A four-state model of the π population of C5 in [CH₂CHCHCHCHOH]⁺, bounded by hand

C₅H₇O⁺ is the planar all-trans zigzag CH₂–CH–CH–CH–CH–OH, numbered 1 to 6 in that order. Its chain bonds lie in the yz plane at ±30° to +y, with the even atoms towards +z, and all its angles are 120°, with the zigzag continued by the H on O6. It has C1–C2 = 1.36, C2–C3 = 1.43, C3–C4 = 1.39, C4–C5 = 1.39, C5–O6 = 1.29, C–H = 1.09 and O–H = 0.97 Å. Take the Coulomb Hamiltonian Ĥ of 6 π electrons (38 more are frozen) in 6 orbitals: π₁² π₂² π₃² of Hartree–Fock (RHF) in cc-pVDZ, and the 3 virtual π combinations closest to the STO-3G space. A is the π population of C5, the number of electrons in its atomic orbital. Atomic orbitals are the valence STO-3G functions, projected on the active orbitals and Löwdin-orthogonalized.

Keep only the RHF determinant Φ and the normalized parts π₃² → π₄² of ĤΦ, π₃ → π₄ of AΦ and π₂² → π₄² of ĤΦ. In that order, rounding defines a finite model. With rows separated by semicolons, the energy above Φ's, in 0.01 Eh, is
H = [0, 6, 0, 6; 6, 52, 3, 10; 0, 3, 27, 1; 6, 10, 1, 70],
and A = 0.6525 + 0.01B, with
B = [0, 0, 23, 0; 0, 47, 23, 0; 23, 23, 23, 0; 0, 0, 0, 60].
Enclose ⟨B⟩ in the lowest eigenvector ψ of H, whose eigenvalue is E₀. Bounds are rounded outwards.

The bounds on s² and 2sΔ, and the second proof's energy U, are rounded up before they are used. Widths and the percentage come from the printed numbers.

Without its first row and column, H has Gershgorin discs that start at 52 − 3 − 10 = 39, 27 − 3 − 1 = 23 and 70 − 10 − 1 = 59. By interlacing, its second eigenvalue is at least β = 23. The discs of B give −23 ≤ B ≤ 70. A trial vector with mean energy U and variance σ² is within an angle of ψ whose sine s obeys s² ≤ σ²/(σ² + (β − U)²). If B has mean b and variance Δ² in it, splitting ψ along and across it gives b − 2sΔ − s²(b + 23) ≤ ⟨B⟩ ≤ b + 2sΔ + s²(70 − b).

Φ itself has U = b = 0, σ² = 6² + 6² = 72 and Δ² = 23² = 529. So s² ≤ 72/(72 + 23²) ≈ 0.120, 2sΔ ≤ 16.0, and ⟨B⟩ lies in [−19, 25].

First-order perturbation theory gives (1, −6/52, 0/27, −6/70), and 20 times that rounds to v = (20, −2, 0, −2). Then v·v = 408, Hv = (−24, −4, −8, −40) and Bv = (0, −94, 414, −120), so U = −392/408 ≈ −0.96078, σ² = 2256/408 − U² ≈ 4.6063, b = 428/408 ≈ 1.049 and Δ² = 194632/408 − b² ≈ 475.9. So s² ≤ 4.6063/(4.6063 + 23.961²) ≈ 0.00796, 2sΔ ≤ 3.90, and ⟨B⟩ lies in [−3.1, 5.5].

Correcting each entry but the first by its residual over H_ii − U gives (20, −2 + 5.9/53, 8/28, −2 + 41.9/71), and 5 times that rounds to v = (100, −9, 1, −7). Then v·v = 10131, Hv = (−96, 65, −7, 21) and Bv = (23, −400, 2116, −420), so U = −10339/10131 ≈ −1.020531, σ² = 13931/10131 − U² ≈ 0.33360, b = 10956/10131 ≈ 1.081 and Δ² = 4814385/10131 − b² ≈ 474.0. So s² ≤ 0.33360/(0.33360 + 24.021²) ≈ 0.000578, 2sΔ ≤ 1.05, and ⟨B⟩ lies in [0.0, 2.2].

A second proof needs no gap. If H + λB − L is positive, its mean in ψ gives λ⟨B⟩ ≥ L − E₀ ≥ L − U, with U = −1.0205 from the last v. Each L is just under the lowest eigenvalue of H + λB, found numerically, at the best of 12 round λ of each sign. For λ = 0.02 and L = −1.0071 that matrix is [1.0071, 6, 0.46, 6; 6, 53.9471, 3.46, 10; 0.46, 3.46, 28.4671, 1; 6, 10, 1, 72.2071]. Eliminating from the last row up, exactly but shown rounded, leaves [0.50853, 5.16906, 0.37691; 5.16906, 52.56219, 3.32151; 0.37691, 3.32151, 28.45325], then [0.50354, 5.12506; 5.12506, 52.17446], and finally 0.50354 − 5.12506²/52.17446 ≈ 0.0001. All pivots are positive, so ⟨B⟩ ≥ (−1.0071 + 1.0205)/0.02 = 0.67.

For λ = −0.02 and L = −1.0595 that matrix is [1.0595, 6, −0.46, 6; 6, 52.1195, 2.54, 10; −0.46, 2.54, 27.5995, 1; 6, 10, 1, 69.8595]. Eliminating from the last row up, exactly but shown rounded, leaves [0.54418, 5.14113, −0.54589; 5.14113, 50.68806, 2.39686; −0.54589, 2.39686, 27.58519], then [0.53338, 5.18856; 5.18856, 50.47979], and finally 0.53338 − 5.18856²/50.47979 ≈ 7×10⁻⁵. All pivots are positive, so ⟨B⟩ ≤ (−1.0595 + 1.0205)/(−0.02) = 1.95.

The second proof's interval is 1.7 times narrower than the first proof's best. Together they put ⟨B⟩ in [0.67, 1.95], and this model's ⟨A⟩ in [0.6592, 0.672]. Diagonalization (uncertified) gives E₀ = −1.0266, a second eigenvalue of 26.7 against β = 23, and ⟨B⟩ = 1.308, of whose size the width is 98%. With all ¹A′ states of these orbitals, ⟨A⟩ would be 0.682; the bounds cover neither the truncation nor the rounding.